Two coupled potential curves

(a) A particle on the line with two internal states has H = −d²/dx² + [[V₁, C], [C, V₂]] (ħ²/2m = 1), with V₁ = 4x² + 2x, V₂ = 9x² + 1 and C = x/2. Enclose its lowest energy E₀.
(b) As in (a), with C = 2x.
(c) As in (a), with C = 3x.

Bounds are rounded outwards (lower ones down, upper ones up). Gaps and percentages come from the rounded numbers as printed.

(a) Each channel obeys −d²/dx² ≥ W′ − W² with a W of its own. So with Uᵢ = Vᵢ + Wᵢ′ − Wᵢ², H ≥ E if U₁ > E and (U₁ − E)(U₂ − E) ≥ C² everywhere.

Take W₁ = W₂ = 2x + 1/2, and E = 5/3. Then
  U₁ − E = 1/12
  U₂ − E = 5x² − 2x + 13/12
  (U₁ − E)(U₂ − E) − C² = x²/6 − x/6 + 13/144 = (1/6)(x − 1/2)² + 7/144
so E₀ ≥ 5/3 > 1.666.

Take W₁ = 2x + 1/2 and W₂ = 3x/2, and E = 17/10. Then
  U₁ − E = 1/20
  U₂ − E = 27x²/4 + 4/5
  (U₁ − E)(U₂ − E) − C² = 7x²/80 + 1/25
so E₀ ≥ 17/10 = 1.7.

Upper bound. Put exp(−a(x − bᵢ)²/2) in channel i, with overlap exp(−a(b₁ − b₂)²/4). For a = 2, b₁ = −1/4 and b₂ = 0, the channels' energies are 1 + 1 − 1/4 = 7/4 and 1 + 9/4 + 1 = 17/4, and their coupling is −e^(−1/32)/16. So E₀ ≤ 3 − √((5/4)² + e^(−1/16)/256) < 1.749.

So 1.700 ≤ E₀ ≤ 1.749, a gap of 2.5% of the height above the lower adiabatic curve's minimum (2.00). Numerically (uncertified) E₀ ≈ 1.7408. On the same scale the lower bounds 1.666 and 1.700 miss it by 3.7% and 2.0%, and the upper by 0.41%.

(b) Take W₁ = W₂ = 7x/4 + 1/2, and E = 5/4. Then
  U₁ − E = 15x²/16 + x/4 + 1/4 = (1/16)(x + 2)² + 7x²/8
  U₂ − E = 95x²/16 − 7x/4 + 5/4
  (U₁ − E)(U₂ − E) − C² = 1425x⁴/256 − 5x³/32 − 57x²/32 − x/8 + 5/16 = (x + 2/5)²[(1425/256)(x − 118/285)² + 47/2622] + (1/23)(x − 19/10)²
so E₀ ≥ 5/4 = 1.25.

For a = 2, b₁ = −1/4 and b₂ = 0, the channels' energies are 1 + 1 − 1/4 = 7/4 and 1 + 9/4 + 1 = 17/4, and their coupling is −e^(−1/32)/4. So E₀ ≤ 3 − √((5/4)² + e^(−1/16)/16) < 1.73.

So 1.25 ≤ E₀ ≤ 1.73, a gap of 24% of the height above the lower adiabatic curve's minimum (2.01). Numerically (uncertified) E₀ ≈ 1.601. On the same scale the lower bound misses it by 17%, and the upper by 6.4%.

(c) Take W₁ = W₂ = 3x/2 + 1/2, and E = 2/3. Then
  U₁ − E = 7x²/4 + x/2 + 7/12 = (7/4)(x + 1/7)² + 23/42
  U₂ − E = 27x²/4 − 3x/2 + 19/12
  (U₁ − E)(U₂ − E) − C² = 189x⁴/16 + 3x³/4 − 73x²/24 − x/12 + 133/144 = (189/16)(x² + 2x/63 − 1/6)² + (99/112)(x + 7/297)² + 33929/57024
so E₀ ≥ 2/3 > 0.66.

Take W₁ = W₂ = 3x/2 + 1/2, and E = 3/4. Then
  U₁ − E = 7x²/4 + x/2 + 1/2 = (1/8)(x + 2)² + 13x²/8
  U₂ − E = 27x²/4 − 3x/2 + 3/2
  (U₁ − E)(U₂ − E) − C² = 189x⁴/16 + 3x³/4 − 15x²/4 + 3/4 = (189/16)(x² + 2x/63 − 1/6)² + (1/108)(x + 27/4)² + 503x²/3024
so E₀ ≥ 3/4 = 0.75.

For a = 2, b₁ = −1/2 and b₂ = −1, the channels' energies are 1 + 1 = 2 and 1 + 9/4 + 10 = 53/4, and their coupling is −9e^(−1/8)/4. So E₀ ≤ 61/8 − √((45/8)² + 81e^(−1/4)/16) < 1.66.

So 0.75 ≤ E₀ ≤ 1.66, a gap of 45% of the height above the lower adiabatic curve's minimum (2.04). Numerically (uncertified) E₀ ≈ 1.411. On the same scale the lower bounds 0.66 and 0.75 miss it by 37% and 32%, and the upper by 12%.